Bound states of a network with ten attractive vertices and four leads

The wires are BC, BD, CE, CF, FG, FH, GL, HI, IJ, IL of length 1; AB, EK, HK of length 2. Half-infinite leads start at F, I (two of them) and J. A continuous ψ has the energy ∫ψ′² + Σαψ(vertex)², with α = −3/2 at A, C, E, H, J, K and L; α = −1 at B and I; α = −1/2 at G; α = 0 at D and F. Count the levels λ = −κ² below the continuum, and bound them.

Bounds on λ and κ are rounded outwards (lower ones down, upper ones up), and for the supersolution κ coth κℓ is rounded down and κ/sinh κℓ up. Percentages and factors come from the printed bounds, and are rounded up.

For given vertex values, named after the vertices, the least energy is approached with ψ linear on the wires and nearly constant on the leads:

−A² + 3B²/2 + 3C²/2 + D² + 3F² + 3G²/2 + H² + 2I² − J²/2 − K²/2 + L²/2 − AB − 2BC − 2BD − 2CE − 2CF − EK − 2FG − 2FH − 2GL − 2HI − HK − 2IJ − 2IL
= −(A + B/2)² + (D − B)² + (3/4)(B − 4C/3)² − (1/2)(J + 2I)² + (1/6)(C − 6E − 6F)² − 6(E + F + K/12)² + (3/2)(G − 2F/3 − 2L/3)² + 4(I − H/4 − L/4)² − (11/24)(K − 12F/11 + 12H/11)² + (95/33)(F − 51H/95 − 22L/95)² + (177/380)(H − 77L/59)² − (161/118)L².

With five negative squares, there are exactly five negative levels.

Cutting every wire at its midpoint lowers all levels, and forcing ψ = 0 at a vertex's neighbours raises the lowest. Either way, each attractive vertex is left at the centre of a star, whose κ solves one equation.

vertex | cut star | pinned star
A | κ[tanh(κ)] = 3/2, κ ≤ 1.622 | κ[coth(2κ)] = 3/2, κ ≥ 1.49
B | κ[2 tanh(κ/2) + tanh(κ)] = 1, κ ≤ 0.745 | unbound: Σ1/ℓ = 5/2 ≥ 1
C | κ[3 tanh(κ/2)] = 3/2, κ ≤ 1.044 | unbound: Σ1/ℓ = 3 ≥ 3/2
E | κ[tanh(κ/2) + tanh(κ)] = 3/2, κ ≤ 1.133 | unbound: Σ1/ℓ = 3/2 ≥ 3/2
G | κ[2 tanh(κ/2)] = 1/2, κ ≤ 0.723 | unbound: Σ1/ℓ = 2 ≥ 1/2
H | κ[2 tanh(κ/2) + tanh(κ)] = 3/2, κ ≤ 0.935 | unbound: Σ1/ℓ = 5/2 ≥ 3/2
I | κ[2 + 3 tanh(κ/2)] = 1, κ ≤ 0.389 | unbound: Σ1/ℓ = 3 ≥ 1
J | κ[1 + tanh(κ/2)] = 3/2, κ ≤ 1.021 | κ[1 + coth(κ)] = 3/2, κ ≥ 0.437
K | κ[2 tanh(κ)] = 3/2, κ ≤ 0.991 | κ[2 coth(2κ)] = 3/2, κ ≥ 0.643
L | κ[2 tanh(κ/2)] = 3/2, κ ≤ 1.307 | unbound: Σ1/ℓ = 2 ≥ 3/2

So −2.64 ≤ λ₁ ≤ −2.22.

For given vertex values, the least energy plus κ²∫ψ² is a quadratic form. Its matrix Q has the diagonal α + κ×(leads) + Σκ coth κℓ and the off-diagonals −κ/sinh κℓ. At κ = 1.51, (κ coth κℓ, κ/sinh κℓ) is (1.664, 0.702) for ℓ = 1; (1.517, 0.148) for ℓ = 2. Rounded down and applied to (20, 2, 1, 1, 1, 1, 1, 1, 1, 1, 1, 1), Q gives

A: 0.017×20 − 0.148×2 = 0.044
B: 3.845×2 − 0.148×20 − 0.702×(1 + 1) = 3.326
C: 3.492×1 − 0.702×(2 + 1 + 1) = 0.684
D: 1.664×1 − 0.702×2 = 0.26
E: 1.681×1 − 0.702×1 − 0.148×1 = 0.831
F: 6.502×1 − 0.702×(1 + 1 + 1) = 4.396
G: 2.828×1 − 0.702×(1 + 1) = 1.424
H: 3.345×1 − 0.702×(1 + 1) − 0.148×1 = 1.793
I: 7.012×1 − 0.702×(1 + 1 + 1) = 4.906
J: 1.674×1 − 0.702×1 = 0.972
K: 1.534×1 − 0.148×(1 + 1) = 1.238
L: 1.828×1 − 0.702×(1 + 1) = 0.424

Such a positive vector with no negative row (a supersolution) makes Q positive semidefinite, so λ₁ ≥ −2.2801. In general Q has one negative pivot for each level below −κ². Take the pivots from A to L.

At κ = 1.5 they are 0.0075, 0.814, 2.86, 0.918, 1.47, 6.25, 2.73, 3.24, 6.82, 1.58, 1.49, 1.56, and at 1.499 the negative one is D's −0.75, so −2.2500 ≤ λ₁ ≤ −2.2470.
At κ = 0.919 they are −0.533, 2.67, 2.02, 0.942, 0.340, 3.87, 1.84, 1.78, 4.21, 0.505, 0.039, 0.016, and at 0.918 the negative ones are A's −0.53 and L's −0.047, so −0.8446 ≤ λ₂ ≤ −0.8427.
At κ = 0.788 they are −0.642, 2.44, 1.76, 0.800, 0.057, −0.509, 3.50, 2.63, 3.86, 0.275, 4.90, 0.0033, and at 0.787 the negative ones are A's −0.64, F's −0.71 and L's −0.0010, so −0.6210 ≤ λ₃ ≤ −0.6193.
At κ = 0.552 they are −0.812, 2.10, 1.37, 0.532, −0.543, 4.29, 1.49, 1.15, 2.61, −0.194, 0.040, 0.022, and at 0.551 the negative ones are A's −0.81, E's −0.55, J's −0.20 and L's −0.0054, so −0.3048 ≤ λ₄ ≤ −0.3036.
At κ = 0.459 they are −0.867, 1.99, 1.24, 0.424, −0.864, 3.92, 1.40, 0.993, 2.19, −0.398, −0.177, 0.0036, and at 0.458 the negative ones are A's −0.87, E's −0.87, J's −0.40, K's −0.18 and L's −0.00032, so −0.21069 ≤ λ₅ ≤ −0.20976.

Against those upper bounds, κ² of the deepest cut stars overstates the binding energies by at most 18%, a factor of 2.1, a factor of 2.1, a factor of 3.6 and a factor of 5.0, and the supersolution, with κ set just above the numerical ground state's, overstates the first by at most 1.5%.